One electron on the bare nuclei of methylamine

The 7 nuclei of CH₅N are fixed by this idealized Z-matrix, in bohr and degrees:
C1
N2 C1 2.75
H3 C1 2.05 N2 110
H4 C1 2.05 N2 110 H3 −120
H5 C1 2.05 N2 111 H3 120
H6 N2 1.95 C1 109 H3 −60
H7 N2 1.95 C1 109 H3 180
One nonrelativistic electron in ℝ³ has H = −½Δ − Σ Zᵢ/rᵢ in atomic units. We enclose the deepest levels of this ion, CH₅N¹⁷⁺.

Bounds are rounded outwards (lower ones down, upper ones up). Percentages come from the printed numbers.

Near a nucleus Z, the other 6 attract by Φ + U₁ + U₂ + …, where the multipole Uₗ has the angular mean square (Mₗrˡ)²/(2l+1), so M₁ is the field. Its 1s level should be near e = −Z²/2 − Φ. Distances are shown rounded, but all sums use them unrounded.
C1: Φ = 7/2.75 + 3×1/2.05 + 2×1/3.85 ≈ 4.528, so e ≈ −22.528. The fields, 0.93 from N2, 0.24 from H3, 0.24 from H4, 0.24 from H5 and 2 more, combine to M₁ = 0.796; M₂ = 0.249 and M₃ = 0.225.
N2: Φ = 6/2.75 + 2×1/3.95 + 1/3.98 + 2×1/1.95 ≈ 3.965, so e ≈ −28.465. The fields, 0.79 from C1, 0.26 from H6, 0.26 from H7, 0.064 from H3 and 2 more, combine to M₁ = 0.827; M₂ = 0.261 and M₃ = 0.193.

Cutting space into disjoint balls and their exterior, with Neumann conditions, lowers every level. For a nucleus alone in a ball of radius d, the slopes of hydrogen's regular s and p solutions at Zd give floors, in units of Z²: N (d = 0.8) has its first two levels above −0.503×49 and −0.181×49; C (d = 0.9) has its first two levels above −0.504×36 and −0.183×36; H (d = 0.6) has no level under −2.557. In N2's ball the others attract by at most Σ Z/(distance − 0.8) ≈ 6/1.95 + 2×1/3.15 + 1/3.18 + 2×1/1.15, which rounds up to 5.8. The exterior's potential is harmonic, so it is lowest on some ball's surface. For each ball, here are that attraction, the floors under its first two levels, and the floor under the potential on its surface.
ball | others | first | second | surface
C1 | 7.1 | −25.3 | −13.7 | −13.8
N2 | 5.8 | −30.5 | −14.7 | −14.6
H6 (the worst H) | 8.2 | −10.8 | – | −9.9
So at most 2 levels lie under ρ = −14.7, set by N2's second level, and the ground energy is at least −30.5, against −162 for the united atom.

With that count, Temple's lower bound lies about σ²/(−14.7 − e) under the energy of a trial function with variance σ². A plain 1s has σ² ≈ M₁²/Z² + 9M₂²/2Z⁴ + 45M₃²/Z⁶. The factor 1 + Σ Uₗ(1/(lZ²) + r/((l+1)Z)), over l ≤ L, cancels those multipoles and gains about 9M₁²/4Z⁴ + 15M₂²/2Z⁶ + 525M₃²/8Z⁸.
C1: σ² ≈ 0.796²/36 + 0.249²/288 + 0.225²/1037 ≈ 0.018, and with every remainder bounded it is at most 0.019, costing 0.019/7.83 = 0.0024. Polarizing gains 0.0011 + 1.0×10⁻⁵ + 2.0×10⁻⁶, and leaves σ² ≤ 0.00039, 9.1×10⁻⁵, 2.5×10⁻⁵ for L = 1, 2, 3.
N2: σ² ≈ 0.827²/49 + 0.261²/534 + 0.193²/2614 ≈ 0.014, and with every remainder bounded it is at most 0.015, costing 0.015/13.8 = 0.0011. Polarizing gains 0.00064 + 4.3×10⁻⁶ + 4.2×10⁻⁷, and leaves σ² ≤ 0.00018, 2.4×10⁻⁵, 5.6×10⁻⁶ for L = 1, 2, 3.

Lehmann's method treats the 2 functions together: if (H−λ)(H−ρ) is negative on the span of m of them, m levels lie between λ and ρ. Terms between sites are bounded by Cauchy–Schwarz. This and Ritz's upper bounds take 0.2 s of interval arithmetic. The table has each level's enclosure without polarization, its widths before rounding as L grows, and the best enclosure.
level | near | L=0 | widths at L=1, 2, 3 | best | width/Φ
1 | N2 | [−28.4661, −28.4650] | 1×10⁻⁵, 2×10⁻⁶, 4×10⁻⁷ | [−28.4656645, −28.4656640] | 1×10⁻⁵%
2 | C1 | [−22.5301, −22.5277] | 5×10⁻⁵, 1×10⁻⁵, 4×10⁻⁶ | [−22.528873, −22.528869] | 9×10⁻⁵%

To more digits C1's e is in [−22.5277512, −22.5277511], so level 2 lies between 0.00111 and 0.00113 below it. The balls' −30.5 was 7.1% too low.